Effective mass along ∇y from the ground state's density, in an orthorhombic lattice with space group Pnn2

In the infinite continuum, H = −∇² + (∇²√ρ)/√ρ has ground state √ρ, where

ρ = 1 − 0.4 C₁ − 0.3 C₂ − 0.2 C₃ − 0.3 C₄
C₁ = cos x cos y
C₂ = cos y cos z
C₃ = cos y sin z
C₄ = sin x sin y cos z

The coordinates are the phases of the reciprocal basis vectors, in which ∇² = ∂x² + 0.75∂y² + 1.25∂z². For small k along ∇y the lowest band is φ|k|². Bound φ = m/m*, which is also a mean-field condensate's superfluid fraction at this density.

Bounds are rounded outwards (lower ones down, upper ones up). Percentages come from the printed numbers.

For periodic u, the state √ρ exp(iκ(y + u)) has energy κ²J, where J = ⟨ρ|∇(y + u)|²⟩ is a mean over the cell. The best u is exact to order κ², so φ = min J/0.75. Subdividing the cell proves 0.23 ≤ ρ ≤ 1.77, so φ ≥ 0.23. By Cauchy–Schwarz, any conserved current also gives a lower bound. A uniform one gives φ ≥ 1/⟨1/ρ⟩ ≥ 0.89, and straight streamlines (Leggett) the mean of each line's harmonic mean, φ ≥ 0.90. At fixed y, ρ averages to 1, so no u(y) improves on φ ≤ 1.

Any u has a residual r = ∇·ρ∇(y + u), and correcting it would lower J by exactly ⟨r (−∇·ρ∇)⁻¹ r⟩. Replacing ρ there by its extremes puts the minimum between J − R/0.23 and J − R/1.77, where R = ⟨r (−∇²)⁻¹ r⟩. These 19 waves are needed, with −∇²f = tf:

wave | t | mean square
f₁ = cos x sin y | 1.75 | 1/4
f₂ = sin y sin z | 2 | 1/4
f₃ = sin y cos z | 2 | 1/4
f₄ = sin x cos y cos z | 3 | 1/8
f₅ = sin x | 1 | 1/2
f₆ = sin 2y | 3 | 1/2
f₇ = sin x cos 2y | 4 | 1/4
f₈ = sin 2x cos z | 5.25 | 1/4
f₉ = cos x sin 2y sin z | 5.25 | 1/8
f₁₀ = cos x sin 2y cos z | 5.25 | 1/8
f₁₁ = sin x sin 2z | 6 | 1/4
f₁₂ = sin x cos 2z | 6 | 1/4
f₁₃ = cos 2x sin 2y | 7 | 1/4
f₁₄ = sin 2y sin 2z | 8 | 1/4
f₁₅ = sin 2y cos 2z | 8 | 1/4
f₁₆ = sin 2x cos 2y cos z | 8.25 | 1/8
f₁₇ = sin x cos 2y sin 2z | 9 | 1/8
f₁₈ = sin x cos 2y cos 2z | 9 | 1/8
f₁₉ = cos 2x sin 2y cos 2z | 12 | 1/8

∇y·∇C₁ = −0.75 f₁, ∇y·∇C₂ = −0.75 f₃, ∇y·∇C₃ = −0.75 f₂ and ∇y·∇C₄ = 0.75 f₄. So u = 0 has r = 0.3 f₁ + 0.15 f₂ + 0.225 f₃ − 0.225 f₄ and R = 0.3²×(1/4)/1.75 + 0.15²×(1/4)/2 + 0.225²×(1/4)/2 + 0.225²×(1/8)/3 ≈ 0.02411, giving 0.860 ≤ φ ≤ 0.982, which gains nothing from below. Next vary u in f₁, f₂, f₃ and f₄.

−∇·(C₁∇f₁) = (3/8) f₆ + (7/8) f₁₃
−∇·(C₂∇f₁) = (5/4) f₁₀
−∇·(C₃∇f₁) = (5/4) f₉
−∇·(C₄∇f₁) = (1/2) f₈ − (7/8) f₁₆
−∇·(C₁∇f₂) = (11/8) f₉
−∇·(C₂∇f₂) = f₁₄
−∇·(C₃∇f₂) = (3/8) f₆ − f₁₅
−∇·(C₄∇f₂) = (5/8) f₁₁ − f₁₇
−∇·(C₁∇f₃) = (11/8) f₁₀
−∇·(C₂∇f₃) = (3/8) f₆ + f₁₅
−∇·(C₃∇f₃) = f₁₄
−∇·(C₄∇f₃) = −(3/8) f₇ + (5/8) f₁₂ − f₁₈
−∇·(C₁∇f₄) = (13/16) f₈ + (19/16) f₁₆
−∇·(C₂∇f₄) = (1/4) f₅ + (5/8) f₇ + (7/8) f₁₂ + (5/4) f₁₈
−∇·(C₃∇f₄) = (7/8) f₁₁ + (5/4) f₁₇
−∇·(C₄∇f₄) = (3/16) f₆ − (7/16) f₁₃ + (1/2) f₁₅ − (3/4) f₁₉

With coefficients c₁, c₂, c₃ and c₄, J = 0.75 − 0.15 c₁ − 0.075 c₂ − 0.1125 c₃ + 0.05625 c₄ + 0.4375 c₁² + 0.5 c₂² + 0.5 c₃² + 0.375 c₄². Near its minimum, u = 0.17 f₁ + 0.07 f₂ + 0.11 f₃ − 0.07 f₄ has J ≈ 0.72592 and
r = 0.0025 f₁ + 0.01 f₂ + 0.005 f₃ − 0.015 f₄ − 0.00525 f₅ + 0.0391875 f₆ − 0.0255 f₇ + 0.00275 f₈ + 0.081 f₉ + 0.12425 f₁₀ + 0.000875 f₁₁ + 0.00225 f₁₂ + 0.0686875 f₁₃ + 0.043 f₁₄ + 0.0085 f₁₅ − 0.077875 f₁₆ − 0.0385 f₁₇ − 0.05925 f₁₈ + 0.01575 f₁₉.
Then R ≈ 0.00125 (its largest parts being 29% from f₁₀, 20% from f₆ and 13% from f₁₃), so 0.9606 ≤ φ ≤ 0.9670. The best u has the symmetry of ∇y·∇ρ, and all such waves up to a cutoff give:

symmetrized waves in u | J/0.75 ≤ | φ ≥ | φ ≤ | width/(1 − φ) | time
7 with t ≤ 3 | 0.9675 | 0.9614 | 0.9667 | 15% | 1 ms
17 with t ≤ 6 | 0.9667 | 0.9636 | 0.9663 | 7.9% | 0.8 ms
38 with t ≤ 11 | 0.96591 | 0.96550 | 0.96586 | 1.1% | 1 ms
86 with t ≤ 18 | 0.965793 | 0.965741 | 0.965787 | 0.13% | 2 ms
196 with t ≤ 32 | 0.9657771 | 0.9657724 | 0.9657765 | 0.012% | 4 ms
436 with t ≤ 54 | 0.96577546 | 0.96577526 | 0.96577544 | 0.00053% | 11 ms

So 1.03543738 ≤ m*/m ≤ 1.03543759. Second order in ρ − 1 gives 1 − 0.02411/0.75, which is provably too high, by about 6.1% of 1 − φ. Along ∇x, φ lies in [0.9719, 0.9720], so that direction is lighter. Along ∇z, φ lies in [0.9735, 0.9736], so that direction is lighter.

Changing the modulation gives:

ρ | second order | certified φ
1 − 0.2 C₁ − 0.15 C₂ − 0.1 C₃ − 0.15 C₄ | 0.9920 | [0.9918, 0.9919]
1 − 0.3 C₂ − 0.2 C₃ − 0.3 C₄ | 0.9850 | [0.9846, 0.9847]
1 − 0.4 C₁ − 0.2 C₃ − 0.3 C₄ | 0.9763 | [0.9753, 0.9754]
1 − 0.4 C₁ − 0.3 C₂ − 0.3 C₄ | 0.9716 | [0.9700, 0.9701]
1 − 0.4 C₁ − 0.3 C₂ − 0.2 C₃ | 0.9707 | [0.9689, 0.9690]